The monomer–dimer gas on a two-dimensional net with coordination 3, 5 and 6

The infinite net has sites A, B, C and D in each cell (r₁,r₂). The bonds are A–B, A–C, A–C(0,−1), B–C, B–D, B–D(1,0), B–D(0,−1), B–D(1,−1), C–D, C–D(1,0) and their translates, where a bare letter means cell 0. Dimers cover bonds, no two sharing a site, with activity z = 1. Bound the pressure p = lim (ln Z)/N per site.

Bounds are rounded outwards (lower ones down, upper ones up). Gaps and percentages come from the printed numbers.

By Heilmann–Lieb the matching polynomial's roots are real, with squares x ≤ 4(6 − 1) = 20. So p is the mean of g(x) = ½ ln(1 + x), whose derivatives alternate in sign. By Godsil, ⟨xᵏ⟩ counts closed walks of length 2k on the tree of self-avoiding paths.

From A, the paths of 1, 2, … steps number 3, 13, 56, 238, 953, and the closed walks of 2, 4, … steps 3, 3² + 5 + 2×4 = 22, 3³ + 2×3×13 + 5² + 2×4² + 56 = 218, then 2522 and 31960.
From B, the paths of 1, 2, … steps number 6, 26, 108, 402, 1554, and the closed walks of 2, 4, … steps 6, 6² + 2 + 4 + 4×5 = 62, 6³ + 2×6×26 + 2² + 4² + 4×5² + 108 = 756, then 9982 and 138092.
From C, the paths of 1, 2, … steps number 5, 19, 82, 336, 1325, and the closed walks of 2, 4, … steps 5, 5² + 2×2 + 3×5 = 44, 5³ + 2×5×19 + 2×2² + 3×5² + 82 = 480, then 5876 and 77138.
From D, the paths of 1, 2, … steps number 6, 28, 108, 420, 1582, and the closed walks of 2, 4, … steps 6, 6² + 4×5 + 2×4 = 64, 6³ + 2×6×28 + 4×5² + 2×4² + 108 = 792, then 10524 and 145980.
With three rings of 3 bonds per cell, the mean first departs from that on the tree of all non-reversing paths at k = 3: 566 − 6×3/4 = 1123/2.

For k = 0, 1, …, the moments mₖ = ⟨xᵏ⟩ begin 1, 5, 48, 1123/2, 7226, 196585/2, 2771529/2, 20028279. The means of (20 − x)xᵏ begin 15, 52, 797/2, 4004, 92455/2, 1160171/2.

A Gauss, Radau or Lobatto rule replaces the spectrum by a few weighted nodes with the same moments up to order K, fixing none, one or both ends of x's range as nodes. The others are the roots of a polynomial that is orthogonal under the weight which vanishes at those ends. The rule integrates a Hermite interpolant of g, whose remainder has one sign, so rules with a node at 0 give lower bounds and the others upper bounds.
K = 1: Lobatto gives (3/4) g(0) + (1/4) g(20), so p ≥ 0.380.
   Gauss gives g(5), so p ≤ 0.896.
K = 2: Radau gives (23/48) g(0) + (25/48) g(48/5), so p ≥ 0.614.
   Radau gives (225/248) g(52/15) + (23/248) g(20) ≈ 0.6789 + 0.1412, so p ≤ 0.821.
K = 3: Lobatto gives 0.41073 g(0) + 0.55003 g(797/104) + 0.039244 g(20) ≈ 0 + 0.5938 + 0.0597, so p ≥ 0.653.
   Gauss, from the roots of 46x² − 643x + 1007, gives 0.6916 g(1.797) + 0.3084 g(12.18) ≈ 0.356 + 0.398, so p ≤ 0.754.
K = 4: Radau, from the roots of 2014x² − 36712x + 126263, gives 0.3118 g(0) + 0.4850 g(4.600) + 0.2032 g(13.63) ≈ 0 + 0.4178 + 0.2726, so p ≥ 0.690.
   Radau, from the roots of 13094x² − 157352x + 197623, gives 0.6277 g(1.425) + 0.35512 g(10.592) + 0.01721 g(20) ≈ 0.2780 + 0.4351 + 0.0262, so p ≤ 0.740.
K = 5: Lobatto, from the roots of 197623x² − 3232944x + 9558571, gives 0.28256 g(0) + 0.46607 g(3.874) + 0.24390 g(12.49) + 0.0074677 g(20) ≈ 0 + 0.369 + 0.317 + 0.011, so p ≥ 0.697.
   Gauss, from the roots of 15750x³ − 352454x² + 1900982x − 1430743, gives 0.5064 g(0.8953) + 0.3480 g(7.011) + 0.1456 g(14.47) ≈ 0.1619 + 0.3621 + 0.1994, so p ≤ 0.724.

Gaps are relative to the last row's midpoint, p ≈ 0.713, and some odd K are skipped.
K | p ≥ | p ≤ | gap/p
6 | 0.706 | 0.720 | 2.0%
7 | 0.7083 | 0.7157 | 1.0%
8 | 0.7107 | 0.7148 | 0.58%
10 | 0.7119 | 0.7132 | 0.18%
12 | 0.71231 | 0.71272 | 0.058%
These rules and 12 exact moments took 3 s. The Mayer series begins 5/2 − 12 + 1123/12 − 3613/4 ≈ −819.2, with growing terms. At K = 8, knowing only x ≤ 40 gives p ≤ 0.7153, and having no ceiling p ≤ 0.7157, which multiply the gap by 1.1 and 1.2.

The covered share of the sites is ρ = ⟨zx/(1 + zx)⟩. Its derivatives in x alternate too, and the rules without the top node are Padé approximants. These are the first few.
ρ ≤ 5z/(1 + 5z) ≤ 0.8334
ρ ≥ 25z/(5 + 48z) ≥ 0.4716
ρ ≤ (230z + 1007z²)/(46 + 643z + 1007z²) ≤ 0.7294
ρ ≥ (10070z + 86888z²)/(2014 + 36712z + 126263z²) ≥ 0.5876
ρ ≤ (78750z + 1006270z² + 1430743z³)/(15750 + 352454z + 1900982z² + 1430743z³) ≤ 0.6800
K = 12 gives 0.6460 ≤ ρ ≤ 0.6487. The Bethe approximation, which ignores rings, gives p ≈ 0.71357, and that lies 0.12% of p above the upper bound.